An electron and a repulsive charge in a spherical cavity with a harmonic potential: hypervirial bounds

In effective atomic units, H = −½∇² + 1/r + 0.00125r² acts in the 3D continuum region r < 6, with ψ = 0 at r = 6. Use moments of the density to locate E, the lowest level with ℓ = 0, and its force on the wall at r = R = 6, meaning −∂E/∂R at fixed potential. Levels are counted within that sector.

Bounds, including intermediate ones, are rounded outwards (lower ones down, upper ones up), and the e at which the search starts is rounded down. Gaps come from the printed numbers.

With r = 6x and e = 72E, u = r × (radial function) obeys −u″ + Qu = eu, where Q = 12/x + (81/25)x². Let ∫u² dx = 1 and w = u′(1)². For g(0) = 0, the commutator with g∂ + ∂g gives ⟨Dg⟩ = g(1)w, where Dg = ½g‴ + 2(e − Q)g′ − Q′g. So
  g = x: w = 2e − 12⟨1/x⟩ − (324/25)⟨x²⟩
  g = x²: w = 4e⟨x⟩ − 36 − (486/25)⟨x³⟩
  g = x³: w = 6e⟨x²⟩ + 3 − 60⟨x⟩ − (648/25)⟨x⁴⟩
  g = x⁴: w = 8e⟨x³⟩ + 12⟨x⟩ − 84⟨x²⟩ − (162/5)⟨x⁵⟩
  g = x⁵: w = 10e⟨x⁴⟩ + 30⟨x²⟩ − 108⟨x³⟩ − (972/25)⟨x⁶⟩
  g = x⁶: w = 12e⟨x⁵⟩ + 60⟨x³⟩ − 132⟨x⁴⟩ − (1134/25)⟨x⁷⟩
  g = x⁷: w = 14e⟨x⁶⟩ + 105⟨x⁴⟩ − 156⟨x⁵⟩ − (1296/25)⟨x⁸⟩
  g = x⁸: w = 16e⟨x⁷⟩ + 168⟨x⁵⟩ − 180⟨x⁶⟩ − (1458/25)⟨x⁹⟩
If Dg > 0 inside and g(1) ≤ 0, the two sides have opposite signs, so no level has that e. Dg is linear in e, so checking two energies excludes all between. The windows below are placed knowing the levels, from local-energy bounds.

Since 1/r + 0.00125r² ≥ 127/600, and the lowest level without it is at least 0.137, E ≥ 0.3486. The search therefore starts at e = 25.

g = −27x² + 175x³ − 961x⁴ + 1356x⁵ − 543x⁶ has g(1) = 0 and
  x·Dg = e(−108x² + 1050x³ − 7688x⁴ + 13560x⁵ − 6516x⁶) + 1497x − 22032x² + 121404x³ − (4462578/25)x⁴ + 67140x⁵ + (155682/5)x⁶ − (1318032/25)x⁷ + (615762/25)x⁸.
At e = 25 that is 1497x − 24732x² + 147654x³ − (9267578/25)x⁴ + 406140x⁵ − (658818/5)x⁶ − (1318032/25)x⁷ + (615762/25)x⁸, which stays above 1.4x on 0 < x < 1, coming closest near x = 1.
At e = 28 that is 1497x − 25056x² + 150804x³ − (9844178/25)x⁴ + 446820x⁵ − (756558/5)x⁶ − (1318032/25)x⁷ + (615762/25)x⁸, which stays above 4.5x on 0 < x < 1, coming closest near x = 0.53.
This excludes 25 ≤ e ≤ 28.

g = −x² − 7x³ + 36x⁴ − 247x⁵ + 554x⁶ − 478x⁷ + 143x⁸ has g(1) = 0 and
  x·Dg = e(−4x² − 42x³ + 288x⁴ − 2470x⁵ + 6648x⁶ − 6692x⁷ + 2288x⁸) + 15x + 852x² − 10434x³ + (1498386/25)x⁴ − (3078414/25)x⁵ + (487128/5)x⁶ − (403416/25)x⁷ − (628236/25)x⁸ + (619488/25)x⁹ − (208494/25)x¹⁰.
At e = 28 that is 15x + 740x² − 11610x³ + (1699986/25)x⁴ − (4807414/25)x⁵ + (1417848/5)x⁶ − (5087816/25)x⁷ + (973364/25)x⁸ + (619488/25)x⁹ − (208494/25)x¹⁰, which stays above 0.93x on 0 < x < 1, coming closest near x = 0.81.
At e = 31 that is 15x + 728x² − 11736x³ + (1721586/25)x⁴ − (4992664/25)x⁵ + (1517568/5)x⁶ − (5589716/25)x⁷ + (1144964/25)x⁸ + (619488/25)x⁹ − (208494/25)x¹⁰, which stays above 0.43x on 0 < x < 1, coming closest near x = 0.53.
This excludes 28 ≤ e ≤ 31.

g = −2x² + 13x³ − 124x⁴ + 467x⁵ − 752x⁶ + 545x⁷ − 147x⁸ has g(1) = 0 and
  x·Dg = e(−8x² + 78x³ − 992x⁴ + 4670x⁵ − 9024x⁶ + 7630x⁷ − 2352x⁸) + 111x − 2268x² + 24426x³ − (2387928/25)x⁴ + (3903801/25)x⁵ − (528492/5)x⁶ + (207576/25)x⁷ + (852768/25)x⁸ − (141264/5)x⁹ + (214326/25)x¹⁰.
At e = 45 that is 111x − 2628x² + 27936x³ − (3503928/25)x⁴ + (9157551/25)x⁵ − (2558892/5)x⁶ + (8791326/25)x⁷ − (1793232/25)x⁸ − (141264/5)x⁹ + (214326/25)x¹⁰, which stays above 1.5x on 0 < x < 1, coming closest near x = 0.45.
At e = 53 that is 111x − 2692x² + 28560x³ − (3702328/25)x⁴ + (10091551/25)x⁵ − (2919852/5)x⁶ + (10317326/25)x⁷ − (2263632/25)x⁸ − (141264/5)x⁹ + (214326/25)x¹⁰, which stays above x on 0 < x < 1, coming closest near x = 0.77.
This excludes 45 ≤ e ≤ 53.

Local-energy bounds show that the lowest level is the only one between e = 31 and 45, with the next Δ ≈ 38.3 higher. For each degree of g, linear programs extend chains of excluded windows inwards from those two values until the steps become small, each aimed part of the way to the known level and checked exactly. On what is left, any g with g(1) = 1 puts w between the extremes of Dg.
degree | new windows | e ≥ | e ≤ | gap/Δ | w ≥ | w ≤ | seconds
4 | 0 | 31 | 45 | 0.37 | 2 | 62 | 0.05
6 | 0 | 31 | 45 | 0.37 | 8 | 61 | 0.07
8 | 8 | 32.5 | 36.5 | 0.10 | 25 | 46 | 0.2
10 | 14 | 34.1 | 35.8 | 0.044 | 35.2 | 44.6 | 0.4
12 | 23 | 35.22 | 35.75 | 0.014 | 41.4 | 44.5 | 0.6
14 | 13 | 35.38 | 35.74 | 0.0094 | 42.4 | 44.5 | 0.6
16 | 3 | 35.40 | 35.74 | 0.0089 | 42.4 | 44.5 | 0.3
The best of these give 0.4916 ≤ E ≤ 0.4964, and the force w/(2R³) = w/432 lies between 0.0981 and 0.1031.

The eigenfunction has e ≈ 35.73, ⟨1/x⟩ ≈ 1.841, ⟨x⟩ ≈ 0.5977 and ⟨x²⟩ ≈ 0.3823 (uncertified), so the first relation reads w ≈ 71.46 − 22.09 − 4.95 ≈ 44.4.